Raising a lower bound with cutting planes, one fixed square at a time: the π electrons of vinylborane with its C1–H4 and C1–H5 bonds stretched to 1.85 Å

Vinylborane (C₂H₅B, SMILES C=CB, with its heavy atoms numbered from the left), with its C1–H4 and C1–H5 bonds stretched from 1.08 to 1.85 Å. Bond lengths in Å: C1–C2 1.33. We keep 2 electrons in 3 localized RHF/cc-pVDZ orbitals, and freeze the other 20. Filled in the mean field: 1 = π(C1–C2). Empty: 2 = p(B), 3 = π*(C1–C2).

Let a_p and b_p remove an up and a down electron from orbital p, and E_pq = a_p†a_q + b_p†b_q. Then H = Σ h_pq E_pq + ½ Σ (pq|rs) (E_pq E_rs − δ_qr E_ps) is defined by these rounded integrals, with h_pq = h_qp and (pq|rs) = (qp|rs) = (rs|pq). Any others are set to zero. That can drop small repulsion integrals, apart from their mean field, which we add to h. With that and the rounding, this H is only a model of the active space. Energies are in millihartree.
h11 = −845, h22 = −344, h33 = −539, h12 = 49, h13 = 12, h23 = 77
(11|11) = 436, (11|22) = 268, (11|33) = 455, (22|22) = 469, (22|33) = 255, (33|33) = 508
(12|12) = 28, (13|13) = 130, (23|23) = 12
(11|12) = −49, (11|13) = −12, (11|23) = 7, (22|12) = 47, (22|13) = −44, (22|23) = 13, (33|12) = −60, (33|13) = 8, (33|23) = 4
(12|13) = −6, (13|23) = −37

E₀ is the lowest energy of this finite-basis H for 2 electrons with total spin 0. ⟨H⟩ is linear in the moments γ_pq = ⟨E_pq⟩ and Γ(pq|rs) = ⟨E_pq E_rs⟩ − δ_qr γ_ps, the spin-free one- and two-electron reduced density matrices (RDMs). As H is real, we can take the state to be real, with γ_pq = γ_qp and Γ(pq|rs) = Γ(rs|pq) = Γ(qp|sr). Minimizing ⟨H⟩ over all values of the moments that meet a chosen set of necessary conditions is a semidefinite program, and gives a lower bound (the variational 2-RDM method, or bootstrap).

Our operators are the excitations E_pq, the triplet excitations M_pq = √6 b_p†a_q, the singlet pairs S_pq = b_q a_p + b_p a_q, the triplet pairs T_pq = √6 a_q a_p, the hole pairs S† and T†, and c_p = √2 a_p and c†. The square roots only clear fractions. Averaging a state over all directions of its spin leaves γ and Γ unchanged, so we always do so, for trial states too. Then γ and Γ determine the averages of our operators' products. Normal ordering gives
⟨M_pq†M_rs⟩ = 3δ_pr γ_qs − Γ(qp|rs) − 2Γ(qs|rp)
⟨S_pq†S_rs⟩ = Γ(pr|qs) + Γ(ps|qr)

The N-representability conditions that we impose are:
- Sum rules, two for the number of electrons and one for the total spin: R = Σ γ_pp − 2, R_pq = Σ_r Γ(pq|rr) − γ_pq and V_pq = Σ_r Γ(pr|rq) − γ_pq are zero.
- Box bounds: 0 ≤ γ_pp ≤ 2, 0 ≤ Γ(pp|qq) ≤ 4, and any other γ is within ±1 and Γ within ±2.
- ⟨A†A⟩ ≥ 0 for each single operator A above.
- The square O†O has ⟨O†O⟩ ≥ 0 for every real combination O of the operators in a chosen basis, so that their moment matrix ⟨A†B⟩ is positive semidefinite. It has a block for each type of operator, and the constant 1 counts as type E. Complete blocks give the P (S, T), Q (S†, T†) and G (E, M) conditions. With only two electrons, P alone would already be exact.

This H is small enough to diagonalize, so we do that first. To make a trial state, we take the main kets of the exact lowest state, and optimize and round their amplitudes. This trial state, which we don't normalize, gives an upper bound. In its kets, pq creates the singlet pair a_p†b_q† + a_q†b_p†, and pp creates a_p†b_p†.
ψ = 100|11⟩ − 19|33⟩ + 4|23⟩ − 3|22⟩
Its energy is U ≈ −1280.084, and its correlation energy, counted from its first ket, is 26. The orbitals hold 1.92, 0.00 and 0.07 electrons, each rounded separately. By the gap we mean U minus the lower bound, and by a gain or loss a rise or fall of the lower bound. We also solve with complete blocks beforehand, and use that bound and E₀ to judge our progress and decide when to stop.

We start with the operators that act only within orbitals {1, 3} or {2}:
Complete blocks: c, c†
Block E: all but E12, E21, E23 and E32
Block M: M11, M13, M22, M31, M33
Block S: all but S12 and S23
Block S†: all but S12† and S23†
Block T: T13
Block T†: T13†
The bound is then −2077.

Instead of enlarging the basis, we now add cutting planes: single conditions ⟨O†O⟩ ≥ 0, in which O has up to 4 terms with fixed coefficients. The most violated cut on a few operators is the lowest eigenvector of their moment matrix at the minimizer. We also try 1 − θ times that matrix plus θ times the trial state's, which favours an O that nearly annihilates ψ. The eigenvectors are scaled and rounded to integers.

If the square averages to −v at the minimizer and to s in ψ, then moving the minimizer a fraction v/(v + s) of the way to ψ satisfies the cut. So its gain has the ceiling gap × v/(v + s). At each step we search all the operators, in the basis or not, for small sets that give a violated cut, and shortlist up to ten by cheap estimates that use ψ. We make their cuts for θ = 0, 0.5, 0.8 and 0.95, and discard any that the minimizer satisfies. We try the rest by solving again, and keep the best. Those that we show or work through are picked afterwards: the winner, and a random sample that favours cuts from the same set. Choices are made before rounding, and ties or very near ties are broken arbitrarily. Gains, losses and computed bounds follow from the rounded gaps, so a very small gain or loss shows as zero. Moments, matrix entries, weights and other diagnostics are each rounded from unrounded values, so they can disagree in the last digits, or show as zero when small. Numbers are computed in floating point unless they are called proved. Proved bounds are rounded outwards, and the windows between them come from the printed numbers, as do percentages. By the minimizer we mean the optimal moments, taken near their analytic centre if they aren't unique.

Steps 1 to 6, showing only what we keep:
step | gap | θ | O | ⟨O†O⟩ | in ψ | ceiling | gain
1 | 797 | 0 | M12 − M22 | −12 | <0.1 | 797 | 384
2 | 413 | 0 | S13 − S23 | −8.0 | 0.01 | 412 | 192
3 | 221.4 | 0 | S12 − S33 | −7.9 | 0.14 | 218 | 144.9
4 | 76.5 | 0 | 2 S22 + 2 S23 − S11 | −43 | 3.7 | 70 | 52.6
5 | 23.85 | 0.8 | 2 M33 − M23 − M32 | −47 | <0.1 | 23.9 | 11.87
6 | 11.98 | 0.5 | 3 S12 − S33 | −0.37 | 0.14 | 8.7 | 2.09

The dual solution is a certificate: it writes ⟨H⟩ as the bound plus nonnegative terms, such as weighted squares. A term's slack is its value in ψ, so the slacks add up to the gap and show where the bound, or ψ, falls short. In a tight certificate, an operator's square can therefore have a large weight only if the operator nearly annihilates ψ. A certificate's split into squares isn't unique, so squares that we quote in different places can come from different splits.

Step 7. The gap is 9.89. We try 13 cuts, and show 5.
Terms with most slack, taking at most one from each block: the square of S22 + S23 − 0.5 S11 with weight 6.0 has 5.5; the square of S22 + 0.28 S33 + 0.13 S11 − 0.03 S13 with weight 111 has 1.1.
The minimizer has Γ(22|23) = −0.18 (0.00 in ψ; coefficient 26 in ⟨H⟩, counting every term with this moment). For A = M22 and B = M32,
⟨A†A⟩ = 3γ22 − 3Γ(22|22) = 0.01
⟨A†B⟩ = −3Γ(22|23) = 0.555, ⟨B†B⟩ = 3γ22 − 2Γ(22|33) − Γ(23|32) = 0.05
In ψ, these entries are 0.01; 0.01, 0.01.
θ | O | ⟨O†O⟩ | in ψ | ceiling | gain
0 | A − B | −1.1 | <0.01 | 9.9 | 0.00
0 | 3 E32 + E33 | −0.045 | 0.024 | 6.5 | 0.05
0 | 4 M33 − M23 | −0.28 | 0.005 | 9.7 | 0.07
0.8 | 3 M33 + 2 M32 | −0.28 | 0.021 | 9.2 | 1.18
0 | 4 S23 + S33 | −0.19 | 0.003 | 9.7 | 0.07
We keep the square of 3 M33 + 2 M32. Since M32 takes an electron from the nearly empty p(B), it nearly annihilates ψ, and its square averages to only 0.0052 there.

Step 8. The gap is 8.71. We try 13 cuts, and show 6.
Slack in each block or other part of the certificate, leaving out any that rounds to zero: M 0.4, cuts 7.8, S 0.4, c 0.1.
The minimizer has Γ(23|33) = −0.023 (−0.015 in ψ; coefficient 8 in ⟨H⟩). For A = S23 and B = S33,
⟨A†A⟩ = Γ(22|33) + Γ(23|32) = 0.00244
⟨A†B⟩ = 2Γ(23|33) = −0.04575, ⟨B†B⟩ = 2Γ(33|33) = 0.1618
In ψ, these entries are 0.00615; −0.02923, 0.1388.
θ | O | ⟨O†O⟩ | in ψ | ceiling | gain
0 | 4A + B | −0.17 | 0.003 | 8.6 | 0.68
0.95 | 5A + B | −0.23 | <0.001 | 8.7 | 0.43
0.95 | 9 E32 + 2 E33 | −0.31 | 0.071 | 7.1 | 0.09
0.8 | M22 − M32 | −1.0 | <0.01 | 8.7 | 0.00
0.8 | 9 M33 − 2 M23 | −0.53 | 0.002 | 8.7 | 0.28
0 | 4 S12 − S33 | −0.023 | 0.14 | 1.23 | 0.01
We keep the square of 4 S23 + S33. Since S23 takes an electron from the nearly empty p(B), it nearly annihilates ψ, and its square averages to only 0.0062 there.

Step 9. The gap is 8.03. We try 16 cuts, and show 8.
The minimizer has Γ(13|23) = 0.014 (0.000 in ψ; coefficient −74 in ⟨H⟩). For A = S12 and B = S33,
⟨A†A⟩ = Γ(11|22) + Γ(12|21) = 0.001276
⟨A†B⟩ = 2Γ(13|23) = 0.02724, ⟨B†B⟩ = 2Γ(33|33) = 0.152
In ψ, these entries are 0; 0, 0.14.
θ | O | ⟨O†O⟩ | in ψ | ceiling | gain
0 | 5A − B | −0.089 | 0.14 | 3.1 | 0.22
0.5 | 9A − B | −0.23 | 0.14 | 5.0 | 0.08
0.8 | 21A − B | −0.43 | 0.14 | 6.1 | 0.01
0 | 2 M11 + M12 | −0.033 | 0.014 | 5.6 | 0.22
0.95 | M22 − M32 | −1.0 | <0.01 | 8.0 | 0.00
0.5 | 4 M32 + 3 M33 | −0.093 | 0 | 8.0 | 0.10
0.8 | 2 S12 + S22 | −0.076 | 0.0035 | 7.7 | 0.44
0.5 | 3 S13 − S23 | −0.031 | 0.0062 | 6.7 | 0.20
We keep the square of 2 S12 + S22.

Step 10. The gap is 7.59. We try 14 cuts, and show 8.
The minimizer has Γ(22|33) = 0 (0.0031 in ψ) and Γ(23|32) = 0 (0.0031 in ψ; coefficient 12 in ⟨H⟩). For A = S23 and B = S33,
⟨A†A⟩ = Γ(22|33) + Γ(23|32) = 0
⟨A†B⟩ = 2Γ(23|33) = −0.0190, ⟨B†B⟩ = 2Γ(33|33) = 0.152
In ψ, these entries are 0.006153; −0.029225, 0.1388.
θ | O | ⟨O†O⟩ | in ψ | ceiling | gain
0 | 7A + B | −0.11 | 0.031 | 5.9 | 0.39
0.5 | 6A + B | −0.076 | 0.010 | 6.7 | 0.45
0.8 | 5A + B | −0.038 | 0.0004 | 7.5 | 0.31
0.95 | 19A + 4B | −0.46 | 0 | 7.6 | 0.24
0.8 | M22 − M32 | −1.0 | <0.01 | 7.6 | 0.00
0.5 | 6 M33 − M23 | −0.082 | 0.014 | 6.5 | 0.07
0 | 3 M33 + M32 | −0.0075 | 0.047 | 1.04 | 0.04
0.5 | 9 S12 − S33 | −0.30 | 0.14 | 5.2 | 0.11
We keep the square of 6 S23 + S33.

Step 11. The gap is 7.14. We try 10 cuts, and show 7.
The minimizer has Γ(12|33) = 0.0017 (0.0000 in ψ; coefficient −120 in ⟨H⟩) and Γ(13|32) = 0.0017 (0.0000 in ψ; coefficient −74 in ⟨H⟩). For A = S13 and B = S23,
⟨A†A⟩ = Γ(11|33) + Γ(13|31) = 0.00056
⟨A†B⟩ = Γ(12|33) + Γ(13|32) = 0.00333, ⟨B†B⟩ = Γ(22|33) + Γ(23|32) = 0.0061
In ψ, these entries are 0; 0, 0.0062.
θ | O | ⟨O†O⟩ | in ψ | ceiling | gain
0 | 2A − B | −0.0050 | 0.0062 | 3.2 | 0.04
0.5 | 3A − B | −0.0088 | 0.0062 | 4.2 | 0.04
0.8 | 8A − B | −0.011 | 0.0062 | 4.6 | 0.00
0.8 | M22 − M32 | −1.0 | <0.01 | 7.1 | 0.00
0 | 5 S12 − S33 | −0.057 | 0.14 | 2.07 | 0.02
0.8 | S22 + S23 | −0.65 | <0.001 | 7.1 | 0.00
0.5 | 14 S23 + 3 S33 | −0.049 | 0.0004 | 7.1 | 0.01
We keep the square of 2 S13 − S23.

Step 12. The gap is 7.10. We try 7 cuts, and show 5.
Terms with most slack: the square of S22 + S23 − 0.5 S11 with weight 6.0 has 5.5.
The minimizer has Γ(11|23) = 0.16 (0.00 in ψ; coefficient 14 in ⟨H⟩) and Γ(12|31) = 0.16 (0.00 in ψ; coefficient −12 in ⟨H⟩). For A = S12 and B = S13,
⟨A†A⟩ = Γ(11|22) + Γ(12|21) = 0.00
⟨A†B⟩ = Γ(11|23) + Γ(12|31) = 0.324, ⟨B†B⟩ = Γ(11|33) + Γ(13|31) = 0.00
In ψ, these entries are 0; 0, 0.
θ | O | ⟨O†O⟩ | in ψ | ceiling | gain
0 | A − B | −0.65 | 0 | 7.1 | 0.00
0.8 | M22 − M32 | −1.0 | <0.01 | 7.1 | 0.00
0 | 5 S12 − S33 | −0.088 | 0.14 | 2.74 | 0.04
0.8 | S22 + S23 | −0.65 | <0.001 | 7.1 | 0.00
0 | 8 S23 + S33 | −0.026 | 0.065 | 2.03 | 0.01
We keep the square of 5 S12 − S33.

Step 13. The gap is 7.06. We try 8 cuts, and show 5.
The minimizer has Γ(13|23) = 0.019 (0.000 in ψ; coefficient −74 in ⟨H⟩). For A = S12 and B = S33,
⟨A†A⟩ = Γ(11|22) + Γ(12|21) = 0.00968
⟨A†B⟩ = 2Γ(13|23) = 0.0387, ⟨B†B⟩ = 2Γ(33|33) = 0.145
In ψ, these entries are 0; 0, 0.139.
θ | O | ⟨O†O⟩ | in ψ | ceiling | gain
0 | 4A − B | −0.010 | 0.14 | 0.47 | 0.02
0.95 | M22 − M32 | −0.94 | 0.001 | 7.1 | 0.00
0.95 | S12 − S13 | −0.63 | 0 | 7.1 | 0.00
0 | S12 + S22 | −0.0059 | 0.0035 | 4.4 | 0.18
0 | 5 S23 + S33 | −0.0060 | 0.00038 | 6.6 | 0.01
We keep the square of S12 + S22.

With 13 cuts, the bound is −1286.96 and the gap is 6.88. We stop here, because our limited search finds no candidate that gains much, though a wider one might. These are the cuts' weights in the final certificate, and what each is now worth:
step | gain when added | weight now | loss if removed now
1 | 384 | 0 | 0.00
2 | 192 | 0 | 0.00
3 | 144.9 | 0 | 0.00
4 | 52.6 | 1.5 | 65.2
5 | 11.87 | 0 | 0.00
6 | 2.09 | 0 | 0.00
7 | 1.18 | 4.3 | 2.89
8 | 0.68 | 0 | 0.00
9 | 0.44 | 7.2 | 0.06
10 | 0.45 | 6.7 | 0.42
11 | 0.04 | 12 | 0.06
12 | 0.04 | 3.7 | 0.22
13 | 0.18 | 34 | 0.18
Putting the cuts' terms into the basis instead (5 more operators), so that the solver can choose the coefficients, leaves a gap of 0.226.

For comparison, we can always take the most violated cut that we find, with θ = 0. To offset the factors √6, we divide the violations in blocks M, T and T† by 3 before comparing them. That gives these cuts and gaps: S12 − S13 + S22 + S23 → 701; S12 + S13 + S22 − S23 → 285.5; S11 − S12 − S23 + S33 → 221.1; S11 − S12 + S23 + S33 → 102.3; S12 − S23 − S33 → 78.4; S12 + S23 − S33 → 38.8; S11† − S12† → 13.82; 4 S11† − 2 S23† + S33† → 11.26; 4 S11† − 3 S12† − S23† + S33† → 7.10; 4 S12 − 4 S33 − S11 → 4.46. After as many cuts, the search above had 7.14.

Completing every block, which gives all of P, Q and G, would leave a gap of 0.226. Adding the T1 and T2 conditions as well, ⟨O†O + OO†⟩ ≥ 0 for every cubic O, would leave 0.226.

For a proof in whole numbers, we take the conditions that we chose, and leave out operators or split blocks wherever that loses little. We then search for whole numbers near their sum-of-squares certificate for 40⟨H⟩, by lattice reduction and simulated annealing, having found nothing good enough for 2⟨H⟩, 4⟨H⟩, 10⟨H⟩ or 20⟨H⟩. Each Gram matrix Z below is given by its lower triangle. It is positive semidefinite, since in Gaussian elimination every pivot is positive, and so Σ Z_AB ⟨A†B⟩ ≥ 0.

M33: 656
M22: 584 532
M13: 451 420 377
M31: −97 −90 −80 17
Pivots: 656, 12, 39, 0.009

S22: 7476
S33: 120 6186
S13: 0 1076 4508
S11: 400 1180 145 245
Pivots: 7476, 6184, 4321, 0.07

Single squares, with |O|² = O†O: 174|3 M33 + 2 M32|² + 1920|S12 + S22|² + 60|2 S22 + 2 S23 − S11|² + 148|5 S12 − S33|² + 480|2 S13 − S23|² + 271|6 S23 + S33|²
Sum rules: −25741 R + 7295 R11 − 2880 R12 − 2860 R13 − 2981 R22 + 560 R23 + 5265 R33 + 815 V11 − 1040 V12 + 1320 V13 − 5315 V22 − 480 V23 − 1649 V33
Subtract the averages of all these from 40⟨H⟩. For example, these coefficients of 40⟨H⟩ split as follows:
γ23: 6160 = 6264 (single squares) − 80 (sum rules) − 24 (remainder)
Γ(12|12): 1120 = −480 (single squares) + 1600 (S)
Γ(12|13): −480 = −480 (single squares)
Γ(13|13): 5200 = 480 (M) + 4720 (S)
Γ(22|23): 1040 = 960 (single squares) + 80 (sum rules)
Γ(23|23): 480 = 480 (S)
Γ(23|33): 320 = 240 (single squares) + 80 (sum rules)
The remainder is −51482 + 2γ13 + γ22 − 24γ23 + 786Γ(11|22), which by the box bounds is at least −51508.
So E₀ ≥ −51508/40. The computed bound was −1286.96, so this shorter proof gives up 0.74.

With the trial state, we have proved −1287.70 ≤ E₀ ≤ −1280.08, a window of 7.62, or 29% of ψ's correlation energy. Our earlier diagonalization gave E₀ ≈ −1280.31, so the lower bound is off by 7.39 and the upper by 0.23.